A sum of squares for two coupled anharmonic coordinates

(a) A particle in two dimensions has H = −∇² + V with V = x⁴/4 + x²y²/4 + x²/2 + 9y² (ħ²/2m = 1). E₀ is its lowest energy. Enclose E₀ between a sum of squares and a Gaussian.
(b) As in (a), with V = 2x⁴ + x²y²/4 + x²/2 + 9y².
(c) As in (a), with V = 4x⁴ + x²y²/4 + x²/2 + 9y².

Bounds are rounded outwards (lower ones down, upper ones up). Gaps and percentages come from the rounded numbers as printed.

(a) For any real vector field W, H = ΣAᵢ†Aᵢ + U with Aᵢ = ∂ᵢ + Wᵢ and U = V + div W − |W|². So E₀ ≥ min U.

W = (x, y) has div W = 2 and |W|² = x² + y², so
  U = x⁴/4 + x²y²/4 − x²/2 + 8y² + 2
    = (1/4)(x² − 1)² + x²y²/4 + 8y² + 7/4
and E₀ ≥ 7/4 = 1.75.

W = (5x/6, 3y) has div W = 23/6 and |W|² = 25x²/36 + 9y², so
  U = x⁴/4 + x²y²/4 − 7x²/36 + 23/6
    = (1/4)(x² − 7/18)² + x²y²/4 + 4919/1296
and E₀ ≥ 4919/1296 > 3.795.

Upper bound. Let ψ² be Gaussian with variances (α, β) and mean 0, so that its kinetic energy is 1/(4α) + 1/(4β). Here ⟨V⟩ = 3α²/4 + αβ/4 + α/2 + 9β. With α = 1/2 and β = 1/6, E₀ ≤ (1/2 + 3/2) + (3/16 + 1/48 + 1/4 + 3/2) = 95/24 < 3.959.

So 3.795 ≤ E₀ ≤ 3.959, a gap of 4.2% of the zero-point energy. Numerically (uncertified) E₀ ≈ 3.9455. On the same scale the lower bounds 1.750 and 3.795 miss it by 56% and 3.8%, and the upper by 0.34%.

(b) W = (3x/2, 3y/2) has div W = 3 and |W|² = 9x²/4 + 9y²/4, so
  U = 2x⁴ + x²y²/4 − 7x²/4 + 27y²/4 + 3
    = 2(x² − 7/16)² + x²y²/4 + 27y²/4 + 335/128
and E₀ ≥ 335/128 > 2.617.

W = (3x/2, 3y) has div W = 9/2 and |W|² = 9x²/4 + 9y², so
  U = 2x⁴ + x²y²/4 − 7x²/4 + 9/2
    = 2(x² − 7/16)² + x²y²/4 + 527/128
and E₀ ≥ 527/128 > 4.117.

Upper bound. Here ⟨V⟩ = 6α² + αβ/4 + α/2 + 9β. With α = 1/4 and β = 1/6, E₀ ≤ (1 + 3/2) + (3/8 + 1/96 + 1/8 + 3/2) = 433/96 < 4.511.

So 4.117 ≤ E₀ ≤ 4.511, a gap of 8.8% of the zero-point energy. Numerically (uncertified) E₀ ≈ 4.4868. On the same scale the lower bounds 2.617 and 4.117 miss it by 42% and 8.2%, and the upper by 0.54%.

(c) W = (2x, 2y) has div W = 4 and |W|² = 4x² + 4y², so
  U = 4x⁴ + x²y²/4 − 7x²/2 + 5y² + 4
    = 4(x² − 7/16)² + x²y²/4 + 5y² + 207/64
and E₀ ≥ 207/64 > 3.234.

W = (3x/2, 3y) has div W = 9/2 and |W|² = 9x²/4 + 9y², so
  U = 4x⁴ + x²y²/4 − 7x²/4 + 9/2
    = 4(x² − 7/32)² + x²y²/4 + 1103/256
and E₀ ≥ 1103/256 > 4.308.

Upper bound. Here ⟨V⟩ = 12α² + αβ/4 + α/2 + 9β. With α = 1/5 and β = 3/20, E₀ ≤ (5/4 + 5/3) + (12/25 + 3/400 + 1/10 + 27/20) = 233/48 < 4.855.

So 4.308 ≤ E₀ ≤ 4.855, a gap of 11% of the zero-point energy. Numerically (uncertified) E₀ ≈ 4.8043. On the same scale the lower bounds 3.234 and 4.308 miss it by 33% and 10%, and the upper by 1.1%.